From DQ towards DQG, one inequality at a time: PF₂, (5e, 5o)

The model geometry is C2v, with these bond lengths in Å: each P–F 1.61. Angle: F1–P–F2 99°. H is the Coulomb Hamiltonian of 5 electrons in the 5 natural orbitals of a ²B₁ CASSCF/cc-pVDZ solution, with 14 inner orbitals (7 a₁, 1 a₂, 2 b₁, 4 b₂) kept full. This finite model is defined by its integrals in double precision, and its lower bounds say nothing about the continuum.

Orbitals (C2v labels; main atomic weights; outer means beyond the valence shells):
1 (a₁): σ(P–F); F 2p 69%, P 3p 23%
2 (b₂): σ(P–F); F 2p 78%, P 3p 14%
3 (b₁): P 3pπ
4 (a₁): σ*(P–F); P 3p 45%, F 2p 18%, non-valence 20%
5 (b₂): partly outer

The determinant Φ with occupations |22100⟩ and unpaired spins up lies at −539.6339 hartree. E is H's lowest doublet eigenvalue, in millihartree (mEh) from there, and −E will be called the correlation energy. Starting from the DQ lower bound, how much does each short violated inequality of type G buy?

Energy bounds are rounded outwards (lower ones down, upper ones up). The gaps and percentages that follow come from the printed numbers.

⟨H⟩ is linear in the one- and two-electron density matrices (the moments), so its minimum under conditions that every state obeys is a lower bound, here certified in interval arithmetic. The minimizing moments are called the optimum. With annihilators a, occupations n = a†a and their total N, ⟨B†B⟩ ≥ 0 for any linear combination B of monomials aa (D), a†a† (Q) or a†a (G). With S_z = S = 1/2, the sum rules are ⟨X(N↑ − 3)⟩ = ⟨X(N↓ − 2)⟩ = ⟨XS₊⟩ = 0 for X = 1 or a†a.

Full CI (19 ²B₁ functions) gives a state Ψ with the leading weights |22100⟩ 0.982, |11111⟩ 0.0084, |02120⟩ 0.0030, |20120⟩ 0.0030, |20102⟩ 0.0019, |02102⟩ 0.0013 and occupations 1.983, 1.982, 1.000, 0.021, 0.015. Ψ proves E ≤ −40.2373 and is numerically exact, so a lower bound's gap to that is its own slack. DQ gives E ≥ −53.23, a gap of 32% of the correlation energy, and DQG gives E ≥ −40.3196 (0.20%, in 0.05 s). Each step below finds a few monomials that expose a violation in the last optimum, imposes the condition on all their combinations (a small block of its matrix), and minimizes again. Progress is given as a share of the way from DQ to DQG. Moments are uncertified, and those of the DQ optimum include the occupations 1.981, 1.981, 1.000, 0.019, 0.019.

Step 1. The optimum violates G on orbitals 1, 2 [σ(P–F)]. Take B₁ = a†₂↓a₁↑ and B₂ = a†₁↓a₂↑.
rounded mean of | Ψ | DQ
B₁†B₁ = n₁↑(1−n₂↓) = n₁↑ − n₁↑n₂↓ | 0.0049 | −0.0014
B₂†B₂ = (1−n₁↓)n₂↑ = n₂↑ − n₁↓n₂↑ | 0.0044 | −0.0015
B₁†B₂ = a†₁↑a₂↓a†₁↓a₂↑ = −a†₁↑a†₁↓a₂↓a₂↑ | −0.0045 | −0.0076
The last column's −0.0015 for B₂ is already impossible, and the cross term makes it worse. For B = B₁ + B₂, ⟨B†B⟩ = −0.0014 − 0.0015 − 2×0.0076 = −0.0181, against 0.0003 in Ψ. Then E ≥ −49.66, up by 3.57, and 28% of the way.

Step 2. The optimum violates G on orbital 3 [P 3pπ]. For B = a†₃↑a₃↓, B†B = (1−n₃↑)n₃↓ = n₃↓ − n₃↑n₃↓ has the rounded mean 0.000 in Ψ, but −0.007 in that optimum. Then E ≥ −48.83, up by 0.83, and 34% of the way.

Step 3. The optimum violates G on orbitals 1, 2 [σ(P–F)]. Take B₁ = a†₁↑a₁↓ and B₂ = a†₂↑a₂↓.
rounded mean of | Ψ | after step 2
B₁†B₁ = (1−n₁↑)n₁↓ = n₁↓ − n₁↑n₁↓ | 0.004 | 0.001
B₂†B₂ = (1−n₂↑)n₂↓ = n₂↓ − n₂↑n₂↓ | 0.004 | 0.000
B₁†B₂ = a†₁↓a₁↑a†₂↑a₂↓ = a†₁↓a†₂↑a₂↓a₁↑ | −0.004 | −0.006
In the last column B₂ has a mean square of about zero, which by Cauchy–Schwarz leaves no room for such a cross term. For B = B₁ + B₂, ⟨B†B⟩ = 0.001 + 0.000 − 2×0.006 = −0.011, against 0.000 in Ψ. Then E ≥ −44.62, up by 4.21, and 67% of the way.

Step 4. The optimum violates G on orbitals 4 [σ*(P–F)] and 5 [partly outer]. Take B₁ = a†₅↑a₄↓ and B₂ = a†₄↑a₅↓.
rounded mean of | Ψ | after step 3
B₁†B₁ = n₄↓(1−n₅↑) = n₄↓ − n₄↓n₅↑ | 0.006 | 0.001
B₂†B₂ = (1−n₄↑)n₅↓ = n₅↓ − n₄↑n₅↓ | 0.003 | −0.001
B₁†B₂ = a†₄↓a₅↑a†₄↑a₅↓ = −a†₄↑a†₄↓a₅↓a₅↑ | −0.004 | −0.004
The last column's −0.001 for B₂ is already impossible, and the cross term makes it worse. For B = B₁ + B₂, ⟨B†B⟩ = 0.001 − 0.001 − 2×0.004 = −0.008, against 0.001 in Ψ. Then E ≥ −44.31, up by 0.31, and 69% of the way.

Step 5. The optimum violates G on orbitals 1, 2 [σ(P–F)], 4 [σ*(P–F)] and 5 [partly outer]. Take B₁ = a†₄↓a₁↓, B₂ = a†₂↑a₅↑ and B₃ = a†₂↓a₅↓.
rounded mean of | Ψ | after step 4
B₁†B₁ = n₁↓(1−n₄↓) = n₁↓ − n₁↓n₄↓ | 0.986 | 0.989
B₂†B₂ = (1−n₂↑)n₅↑ = n₅↑ − n₂↑n₅↑ | 0.004 | 0.008
B₃†B₃ = (1−n₂↓)n₅↓ = n₅↓ − n₂↓n₅↓ | 0.004 | 0.008
B₁†B₂ = a†₁↓a₄↓a†₂↑a₅↑ = a†₁↓a†₂↑a₅↑a₄↓ | 0.046 | 0.078
B₁†B₃ = a†₁↓a₄↓a†₂↓a₅↓ = a†₁↓a†₂↓a₅↓a₄↓ | 0.001 | 0.086
B₂†B₃ = a†₅↑a₂↑a†₂↓a₅↓ = −a†₂↓a†₅↑a₅↓a₂↑ | 0.000 | −0.001
For B = B₁ − 5B₂ − 5B₃, the last column gives ⟨B†B⟩ = 0.989 + 25×0.008 + 25×0.008 − 10×0.078 − 10×0.086 − 50×0.001 = −0.301, against 0.716 in Ψ. Then E ≥ −43.99, up by 0.32, and 72% of the way.

Step 6. The optimum violates G on orbitals 1, 2 [σ(P–F)], 4 [σ*(P–F)] and 5 [partly outer]. Take B₁ = a†₅↑a₂↑, B₂ = a†₄↓a₁↓ and B₃ = a†₁↑a₄↑.
rounded mean of | Ψ | after step 5
B₁†B₁ = n₂↑(1−n₅↑) = n₂↑ − n₂↑n₅↑ | 0.987 | 0.991
B₂†B₂ = n₁↓(1−n₄↓) = n₁↓ − n₁↓n₄↓ | 0.986 | 0.989
B₃†B₃ = (1−n₁↑)n₄↑ = n₄↑ − n₁↑n₄↑ | 0.005 | 0.008
B₁†B₂ = a†₂↑a₅↑a†₄↓a₁↓ = −a†₂↑a†₄↓a₅↑a₁↓ | 0.000 | −0.001
B₁†B₃ = a†₂↑a₅↑a†₁↑a₄↑ = a†₁↑a†₂↑a₅↑a₄↑ | 0.001 | 0.087
B₂†B₃ = a†₁↓a₄↓a†₁↑a₄↑ = a†₁↑a†₁↓a₄↓a₄↑ | −0.055 | −0.082
For B = B₁ − B₂ − 9B₃, the last column gives ⟨B†B⟩ = 0.991 + 0.989 + 81×0.008 + 2×0.001 − 18×0.087 − 18×0.082 = −0.412, against 1.370 in Ψ. Then E ≥ −43.71, up by 0.28, and 74% of the way.

Step 7. The optimum violates G on orbitals 4 [σ*(P–F)] and 5 [partly outer]. Take B₁ = a†₅↑a₅↓ and B₂ = a†₄↑a₄↓.
rounded mean of | Ψ | after step 6
B₁†B₁ = (1−n₅↑)n₅↓ = n₅↓ − n₅↑n₅↓ | 0.0042 | 0.0008
B₂†B₂ = (1−n₄↑)n₄↓ = n₄↓ − n₄↑n₄↓ | 0.0042 | 0.0004
B₁†B₂ = a†₅↓a₅↑a†₄↑a₄↓ = a†₄↑a†₅↓a₅↑a₄↓ | −0.0042 | −0.0039
In the last column the cross term's size exceeds the Cauchy–Schwarz limit √(0.0008×0.0004) = 0.0006. For B = B₁ + B₂, ⟨B†B⟩ = 0.0008 + 0.0004 − 2×0.0039 = −0.0066, against 0.0000 in Ψ. Then E ≥ −43.06, up by 0.65, and 79% of the way.

Step 8. The optimum violates G on orbitals 1, 2 [σ(P–F)], 4 [σ*(P–F)] and 5 [partly outer]. Take B₁ = a†₅↓a₂↓, B₂ = a†₄↓a₁↓ and B₃ = a†₁↑a₄↑.
rounded mean of | Ψ | after step 7
B₁†B₁ = n₂↓(1−n₅↓) = n₂↓ − n₂↓n₅↓ | 0.987 | 0.990
B₂†B₂ = n₁↓(1−n₄↓) = n₁↓ − n₁↓n₄↓ | 0.986 | 0.990
B₃†B₃ = (1−n₁↑)n₄↑ = n₄↑ − n₁↑n₄↑ | 0.005 | 0.009
B₁†B₂ = a†₂↓a₅↓a†₄↓a₁↓ = −a†₂↓a†₄↓a₅↓a₁↓ | −0.005 | −0.002
B₁†B₃ = a†₂↓a₅↓a†₁↑a₄↑ = a†₁↑a†₂↓a₅↓a₄↑ | 0.046 | 0.080
B₂†B₃ = a†₁↓a₄↓a†₁↑a₄↑ = a†₁↑a†₁↓a₄↓a₄↑ | −0.055 | −0.085
For B = B₁ − B₂ − 9B₃, the last column gives ⟨B†B⟩ = 0.990 + 0.990 + 81×0.009 + 2×0.002 − 18×0.080 − 18×0.085 = −0.257, against 0.570 in Ψ. Then E ≥ −42.84, up by 0.22, and 80% of the way.

Step 9. The optimum violates G on orbitals 1, 2 [σ(P–F)], 4 [σ*(P–F)] and 5 [partly outer]. Take B₁ = a†₁↑a₂↑ and B₂ = a†₄↓a₅↓.
rounded mean of | Ψ | after step 8
B₁†B₁ = (1−n₁↑)n₂↑ = n₂↑ − n₁↑n₂↑ | 0.0085 | 0.0030
B₂†B₂ = (1−n₄↓)n₅↓ = n₅↓ − n₄↓n₅↓ | 0.0074 | 0.0015
B₁†B₂ = a†₂↑a₁↑a†₄↓a₅↓ = a†₂↑a†₄↓a₅↓a₁↑ | 0.0044 | 0.0039
In the last column the cross term's size exceeds the Cauchy–Schwarz limit √(0.0030×0.0015) = 0.0021. For B = B₁ − B₂, ⟨B†B⟩ = 0.0030 + 0.0015 − 2×0.0039 = −0.0033, against 0.0071 in Ψ. Then E ≥ −42.83, up by 0.01, and 81% of the way.

Step 10. The optimum violates G on orbitals 1, 2 [σ(P–F)], 4 [σ*(P–F)] and 5 [partly outer]. Take B₁ = a†₄↓a₁↓, B₂ = a†₁↑a₄↑ and B₃ = a†₂↓a₅↓.
rounded mean of | Ψ | after step 9
B₁†B₁ = n₁↓(1−n₄↓) = n₁↓ − n₁↓n₄↓ | 0.9863 | 0.9900
B₂†B₂ = (1−n₁↑)n₄↑ = n₄↑ − n₁↑n₄↑ | 0.0052 | 0.0092
B₃†B₃ = (1−n₂↓)n₅↓ = n₅↓ − n₂↓n₅↓ | 0.0041 | 0.0084
B₁†B₂ = a†₁↓a₄↓a†₁↑a₄↑ = a†₁↑a†₁↓a₄↓a₄↑ | −0.0546 | −0.0791
B₁†B₃ = a†₁↓a₄↓a†₂↓a₅↓ = a†₁↓a†₂↓a₅↓a₄↓ | 0.0008 | 0.0699
B₂†B₃ = a†₄↑a₁↑a†₂↓a₅↓ = −a†₂↓a†₄↑a₅↓a₁↑ | −0.0001 | 0.0007
For B = B₁ + 5B₂ − 5B₃, the last column gives ⟨B†B⟩ = 0.9900 + 25×0.0092 + 25×0.0084 − 10×0.0791 − 10×0.0699 − 50×0.0007 = −0.0950, against 0.6698 in Ψ. Then E ≥ −42.75, up by 0.08, and 81% of the way.

Some later steps, taken in the same way:
step | type | the block's lowest eigenvalue | E ≥ | of the way | gap over −E
15 | G | −0.00079 | −42.34 | 84% | 5.2%
20 | G | −0.00044 | −42.29 | 85% | 5.1%
30 | G | −0.000098 | −42.10 | 86% | 4.6%
40 | G | −0.000009 | −42.07 | 86% | 4.6%

At step 10, withdrawing the block of step 1, 2, 3, 4, 5, 6, 7, 8, 9 or 10 would cost 1.22, under 0.01, 1.37, 1.05, under 0.01, 0.16, 0.85, 0.29, 0.02 or 0.08 mEh. After step 40, the whole matrix still has an eigenvalue of −0.024 in G.